Lower bounds from smaller clusters, for charges (−1, −1, +3, −2) of masses (10, 1.5, 1, 1) in a plane

Four point charges move in a continuous plane, with H = Σ pᵢ²/2mᵢ + Σᵢ<ⱼ qᵢqⱼ/rᵢⱼ and ħ = 1. Particles 1 to 4 have charges −1, −1, +3, −2 and masses 10, 1.5, 1, 1. E is the bottom of the spectrum, at zero total momentum. Labels such as 13 name groups of particles. Bound E by splitting H.

Bounds are rounded outwards (lower ones down, upper ones up), with each ν in the sums over pairs rounded down. Gaps, and percentages of them, come from the printed numbers.

If H is split into pieces, E is at least the sum of their ground energies. An attraction −g/r with kinetic energy νk²/2, where the momentum k is conjugate to the separation, has the ground energy −2g²/ν. An isolated pair has ν = 1/mᵢ + 1/mⱼ:
attracting pairs | g | ν | energy alone
13 | 3 | 1.1 | −16.36
23 | 3 | 5/3 | −10.8
34 | 6 | 2 | −36

Drop the repulsions (12, 14, 24) and divide each particle's kinetic energy equally among its attractions. Rounded down, the pairs get ν₁₃ = 13/30; ν₂₃ = 1; ν₃₄ = 4/3, so E ≥ −2[9/(13/30) + 9/1 + 36/(4/3)] ≥ −113.54. Better, particle 3 gives 0.59 to 13, 0.03 to 23 and 0.38 to 34. Then ν₁₃ = 0.69; ν₂₃ = 0.6966; ν₃₄ = 1.38, and E ≥ −2[9/0.69 + 9/0.6966 + 36/1.38] ≥ −104.11.

At zero total momentum p₁ can be eliminated, and any combination Σcₙpₙ with cⱼ − cᵢ = 1 (and c₁ = 0) is conjugate to the separation of i and j. A semidefinite program picks
k₁₃ = 0.407p₂ + p₃ + 0.584p₄, ν₁₃ = 0.81
k₂₃ = −0.727p₂ + 0.273p₃ + 0.089p₄, ν₂₃ = 1.195
k₃₄ = −0.013p₂ − 0.331p₃ + 0.669p₄, ν₃₄ = 1.817
To three decimals, Σνk² is 0.766p₂² + 1.098p₃² + 1.099p₄² + 0.201p₂·p₃ + 0.199p₂·p₄ + 0.199p₃·p₄, and twice the kinetic energy is 0.767p₂² + 1.1p₃² + 1.1p₄² + 0.2p₂·p₃ + 0.2p₂·p₄ + 0.2p₃·p₄. Unrounded, the latter minus the former is positive semidefinite. So E ≥ −2[9/0.81 + 9/1.195 + 36/1.817] ≥ −76.92.

A triple can also keep part of a repulsion. Each takes a positive part of the kinetic form, which fixes its three ν (rounded here, with their shares of the isolated values; the rest of each is spent in triples that lack that pair). Its energy is at least inf (hφ)/φ for its Hamiltonian h and any φ > 0 (Barta). Here log φ is a polynomial of 255 terms in compactified distances, and Bernstein expansions verify the infimum. With optimized shares:
123: potential −0.75/r₁₃ − 1.11/r₂₃ + 1/r₁₂, with ν₁₃ = 0.2828 (26%), ν₂₃ = 0.6222 (37%), ν₁₂ = 0.1862 (24%). Its pair 13 alone would have −3.978, and the triple is above −4.595.
134: potential −2.25/r₁₃ − 3.96/r₃₄ + 2/r₁₄, with ν₁₃ = 0.7556 (69%), ν₃₄ = 1.3174 (66%), ν₁₄ = 0.5502 (50%). Its pair 34 alone would have −23.81, and the triple is above −26.884.
234: potential −1.89/r₂₃ − 2.04/r₃₄ + 2/r₂₄, with ν₂₃ = 0.7728 (46%), ν₃₄ = 0.6737 (34%), ν₂₄ = 0.5614 (34%). Its pair 34 alone would have −12.35, and the triple is above −12.619.
So E ≥ −4.595 − 26.884 − 12.619 ≥ −44.10.

From above, 200 correlated Gaussians give E ≤ −42.21, in ball arithmetic. Relative to that energy:
pieces | E ≥ | gap | seconds
pairs, equal shares | −113.54 | 169% | –
pairs, tuned shares | −104.11 | 147% | –
pairs, mixed momenta | −76.92 | 82% | 0.04
triples | −44.10 | 4.5% | 170
Thus −44.10 ≤ E ≤ −42.21, from the row for triples. Triples close 95% of the gap that pairs leave.

The rest is uncertified. The triples' own trial energies add up to −43.64, so up to about 24% of their gap comes from bounding them, and the rest from the splitting. With the repulsions dropped, the best triples would give about −74.7. In the Gaussian state the repulsion is 1.78 (12), 11.8 (14) and 3.56 (24), or 49% of the pairs' gap of 34.71. Each triple's mean in that state exceeds its bound. The last column is the loss, relative to |E|, of the best splitting without that triple and its copies.
triple | mean | excess, over all copies | loss without it
123 | −4.029 | 0.566 | 9.3%
134 | −26.298 | 0.586 | 37%
234 | −11.885 | 0.734 | 19%

The relaxations' optimal ⟨1/r⟩, beside the Gaussian state's:
pairs | coupling | pairs' optimum | triples' optimum | Gaussians
12 | +1 | dropped | 2.7 | 1.78
13 | −3 | 14.8 | 9.3 | 9.26
14 | +2 | dropped | 5.3 | 5.88
23 | −3 | 10.0 | 4.3 | 2.15
24 | +2 | dropped | 2.5 | 1.78
34 | −6 | 13.2 | 11 | 11.2